A sum of squares for spinless fermions on a tree of six sites

The c are fermion operators, and n = c†c. There are N particles. Enclose the lowest eigenvalue E₀ of
  (a) H = n₁n₂ + n₂n₃ + n₂n₄ + n₄n₅ + n₄n₆ − (2c†₁c₂ + 2c†₂c₃ + 2c†₂c₄ + 2c†₄c₅ + 2c†₄c₆ + h.c.); N = 3
  (b) H = −n₁n₂ − n₂n₃ − n₂n₄ − n₄n₅ − n₄n₆ − (3c†₁c₂ + 3c†₂c₃ + 3c†₂c₄ + 3c†₄c₅ + 3c†₄c₆ + h.c.); N = 2

Bounds are rounded outwards (lower ones down, upper ones up). Unless stated otherwise, percentages come from the rounded numbers as printed.

(a) The aim is to write the energy as a constant plus squares A†A, whose means cannot be negative. H is unchanged by complex conjugation and the site permutations (1 5 3 6)(2 4) and (1 3). Average the ground state over the group that these generate, and write ≃ between operators that then have equal means. Then H ≃ −16c†₁c₂ − 4c†₂c₄ + 4n₁n₂ + n₂n₄. Take
  A₁ = c₄ − c₅ − c₆ − 3n₄c₂ − 5n₄c₅ − 6n₄c₆
    A₁†A₁ = n₄ + n₅ + n₆ + 9n₂n₄ + 35n₄n₅ + 48n₄n₆ − (c†₄c₅ + c†₄c₆ − c†₅c₆ − 18n₄c†₂c₅ − 21n₄c†₂c₆ − 41n₄c†₅c₆ + h.c.) ≃ 2n₁ + n₂ − 4c†₁c₂ + 2c†₁c₃ + 83n₁n₂ + 9n₂n₄ + 82n₂c†₁c₃ + 78n₂c†₁c₄
  A₂ = 3c†₂ + 11c†₄ + 6c†₅ + 6c†₆ + n₄c†₆ − 3n₅c†₄
    A₂†A₂ = 202 − 9n₂ − 108n₄ − 93n₅ − 36n₆ + 57n₄n₅ − 13n₄n₆ − (33c†₂c₄ + 18c†₂c₅ + 18c†₂c₆ + 48c†₄c₅ + 77c†₄c₆ + 36c†₅c₆ + 3n₄c†₂c₆ + 6n₄c†₅c₆ − 9n₅c†₂c₄ − 21n₅c†₄c₆ + h.c.) ≃ 202 − 129n₁ − 117n₂ − 250c†₁c₂ − 72c†₁c₃ − 72c†₁c₄ − 66c†₂c₄ + 44n₁n₂ + 42n₁c†₂c₃ + 18n₁c†₂c₄ − 12n₂c†₁c₃ − 6n₂c†₁c₄
  A₃ = 9n₄ − 3c†₄c₂ − 7c†₄c₅ − 5c†₄c₆ + 3n₄n₆
    A₃†A₃ = 9n₂ + 81n₄ + 49n₅ + 25n₆ − 9n₂n₄ − 49n₄n₅ + 38n₄n₆ − (27c†₂c₄ − 21c†₂c₅ − 15c†₂c₆ + 63c†₄c₅ + 45c†₄c₆ − 35c†₅c₆ + 21n₄c†₂c₅ + 15n₄c†₂c₆ + 35n₄c†₅c₆ + 9n₆c†₂c₄ + 21n₆c†₄c₅ + h.c.) ≃ 74n₁ + 90n₂ − 216c†₁c₂ + 70c†₁c₃ + 72c†₁c₄ − 54c†₂c₄ − 11n₁n₂ − 9n₂n₄ − 42n₁c†₂c₃ − 18n₁c†₂c₄ − 70n₂c†₁c₃ − 72n₂c†₁c₄
  (Σn − 3) ≃ −3 + 4n₁ + 2n₂, whose mean is 0
Let W = A₁†A₁ + A₂†A₂ + A₃†A₃ + 13(Σn − 3), and compare it with the energy term by term:
operator | coefficient in W | in 30H
c†₁c₂ | −4 − 250 − 216 = −470 | −480
c†₂c₄ | −66 − 54 = −120 | −120
n₁n₂ | 83 + 44 − 11 = 116 | 120
n₂n₄ | 9 − 9 = 0 | 30
n₂ | 1 − 117 + 90 + 13·2 = 0 | 0
n₁ | 2 − 129 + 74 + 13·4 = −1 | 0
c†₁c₃ | 2 − 72 + 70 = 0 | 0
n₂c†₁c₄ | 78 − 6 − 72 = 0 | 0
n₂c†₁c₃ | 82 − 12 − 70 = 0 | 0
c†₁c₄ | −72 + 72 = 0 | 0
n₁c†₂c₄ | 18 − 18 = 0 | 0
n₁c†₂c₃ | 42 − 42 = 0 | 0
1 | 202 + 13·(−3) = 163 | 0
So 30H ≃ W − 163 + n₁ − 10c†₁c₂ + 4n₁n₂ + 30n₂n₄. As ⟨W⟩ ≥ 0 and products of n's have means in [0, 1] and the other terms in [−½, ½], E₀ ≥ (−163 − 5)/30 = −28/5 = −5.6.

For an upper bound, take the state (unnormalized; a ket lists its sites' occupations, and its own creation operators stand in the order of those sites):
  2|111000⟩ − 3|110100⟩ − 2|110010⟩ − 2|110001⟩ − 6|101100⟩ − 4|101010⟩ − 4|101001⟩ − 3|011100⟩ − 2|011010⟩ − 2|011001⟩ on sites 1, 2, 3, 4, 5 and 6, with ⟨c†₁c₂⟩ = ⟨c†₂c₃⟩ = 17/53, ⟨c†₂c₄⟩ = 6/53, ⟨c†₄c₅⟩ = ⟨c†₄c₆⟩ = 18/53, ⟨n₁n₂⟩ = ⟨n₂n₃⟩ = 21/106, ⟨n₂n₄⟩ = 9/53, ⟨n₄n₅⟩ = ⟨n₄n₆⟩ = 0
This gives −8·(17/53) − 4·(6/53) − 8·(18/53) = −304/53 from the hopping and 2·(21/106) + 9/53 = 30/53 from the interaction. So ⟨H⟩ = −274/53 ≤ −5.1698.

Hence −5.6 ≤ E₀ ≤ −5.1698, a gap of 7.5% of the energy that the trial state gains by hopping (5.736). Numerically (uncertified) E₀ ≈ −5.3215, so the lower bound has 65% of the slack. Of the unrounded lower bound's slack in the ground state, in shares rounded to add up, the squares in turn hold 4%, 6%, 4%, and the leftover terms 86%.

(b) Average as before. Then H ≃ −24c†₁c₂ − 6c†₂c₄ − 4n₁n₂ − n₂n₄. Take
  A₁ = 8c₁ − 11c₂ + 8c₃ + 4c₄ + 3n₃c₂ + n₄c₂
    A₁†A₁ = 64n₁ + 121n₂ + 64n₃ + 16n₄ − 57n₂n₃ − 21n₂n₄ + 6n₂n₃n₄ − (88c†₁c₂ − 64c†₁c₃ − 32c†₁c₄ + 88c†₂c₃ + 44c†₂c₄ − 32c†₃c₄ − 24n₃c†₁c₂ − 12n₃c†₂c₄ − 8n₄c†₁c₂ − 8n₄c†₂c₃ + h.c.) ≃ 128n₁ + 137n₂ − 352c†₁c₂ + 128c†₁c₃ + 128c†₁c₄ − 88c†₂c₄ − 57n₁n₂ − 21n₂n₄ + 48n₁c†₂c₃ + 24n₁c†₂c₄ + 32n₄c†₁c₂ + 6n₁n₂n₄
  A₂ = 8c†₁ + 10c†₂ + 8c†₃ + 4c†₄ + 3n₃c†₂ + n₄c†₂
    A₂†A₂ = 244 − 64n₁ − 100n₂ + 5n₃ + 5n₄ − 69n₂n₃ − 21n₂n₄ + 6n₃n₄ − 6n₂n₃n₄ − (80c†₁c₂ + 64c†₁c₃ + 32c†₁c₄ + 104c†₂c₃ + 44c†₂c₄ + 32c†₃c₄ + 24n₃c†₁c₂ + 12n₃c†₂c₄ + 8n₄c†₁c₂ + 8n₄c†₂c₃ + h.c.) ≃ 244 − 59n₁ − 95n₂ − 368c†₁c₂ − 128c†₁c₃ − 128c†₁c₄ − 88c†₂c₄ − 69n₁n₂ + 6n₁n₄ − 21n₂n₄ − 48n₁c†₂c₃ − 24n₁c†₂c₄ − 32n₄c†₁c₂ − 6n₁n₂n₄
  A₃ = n₂ − 3n₆ (a G condition, as squares of one-body operators are called)
    A₃² = n₂ + 9n₆ − 6n₂n₆ ≃ 9n₁ + n₂ − 6n₁n₄
  (Σn − 2) ≃ −2 + 4n₁ + 2n₂, whose mean is 0
Let W = A₁†A₁ + A₂†A₂ + A₃² − 20(Σn − 2):
operator | in W | in 30H
c†₁c₂ | −352 − 368 = −720 | −720
c†₂c₄ | −88 − 88 = −176 | −180
n₁n₂ | −57 − 69 = −126 | −120
n₂n₄ | −21 − 21 = −42 | −30
n₁ | 128 − 59 + 9 − 20·4 = −2 | 0
c†₁c₃ | 128 − 128 = 0 | 0
c†₁c₄ | 128 − 128 = 0 | 0
n₁c†₂c₃ | 48 − 48 = 0 | 0
n₄c†₁c₂ | 32 − 32 = 0 | 0
n₂ | 137 − 95 + 1 − 20·2 = 3 | 0
n₁c†₂c₄ | 24 − 24 = 0 | 0
n₁n₂n₄ | 6 − 6 = 0 | 0
n₁n₄ | 6 − 6 = 0 | 0
1 | 244 − 20·(−2) = 284 | 0
So 30H ≃ W − 284 + 2n₁ − 3n₂ − 4c†₂c₄ + 6n₁n₂ + 12n₂n₄. Thus E₀ ≥ (−284 − 3 − 2)/30 = −289/30 ≥ −9.6334.

For an upper bound, fill the orthogonal orbitals (1, 2, 1, 2, 1, 1) and (1, 1, 1, −1, −1, −1). Then γᵢⱼ = ⟨c†ᵢcⱼ⟩ is the sum of vᵢvⱼ/|v|² over the orbitals v, so γ₁₁ = γ₃₃ = γ₅₅ = γ₆₆ = 1/4, γ₂₂ = γ₄₄ = 1/2, γ₁₂ = γ₂₃ = γ₄₅ = γ₄₆ = 1/3, γ₂₄ = 1/6. By Wick's theorem, ⟨nᵢnⱼ⟩ = γᵢᵢγⱼⱼ − γᵢⱼ², so ⟨n₁n₂⟩ = ⟨n₂n₃⟩ = ⟨n₄n₅⟩ = ⟨n₄n₆⟩ = 1/72, ⟨n₂n₄⟩ = 2/9. This gives −24·(1/3) − 6·(1/6) = −9 from the hopping and −4·(1/72) − 2/9 = −5/18 from the interaction. So ⟨H⟩ = −167/18 ≤ −9.2777.

Hence −9.6334 ≤ E₀ ≤ −9.2777, a gap of 4.0% of the energy that the trial state gains by hopping (9). Numerically E₀ ≈ −9.2965, so the lower bound has 95% of the slack. The squares hold 6%, 12%, 19%, and the leftover terms 63%.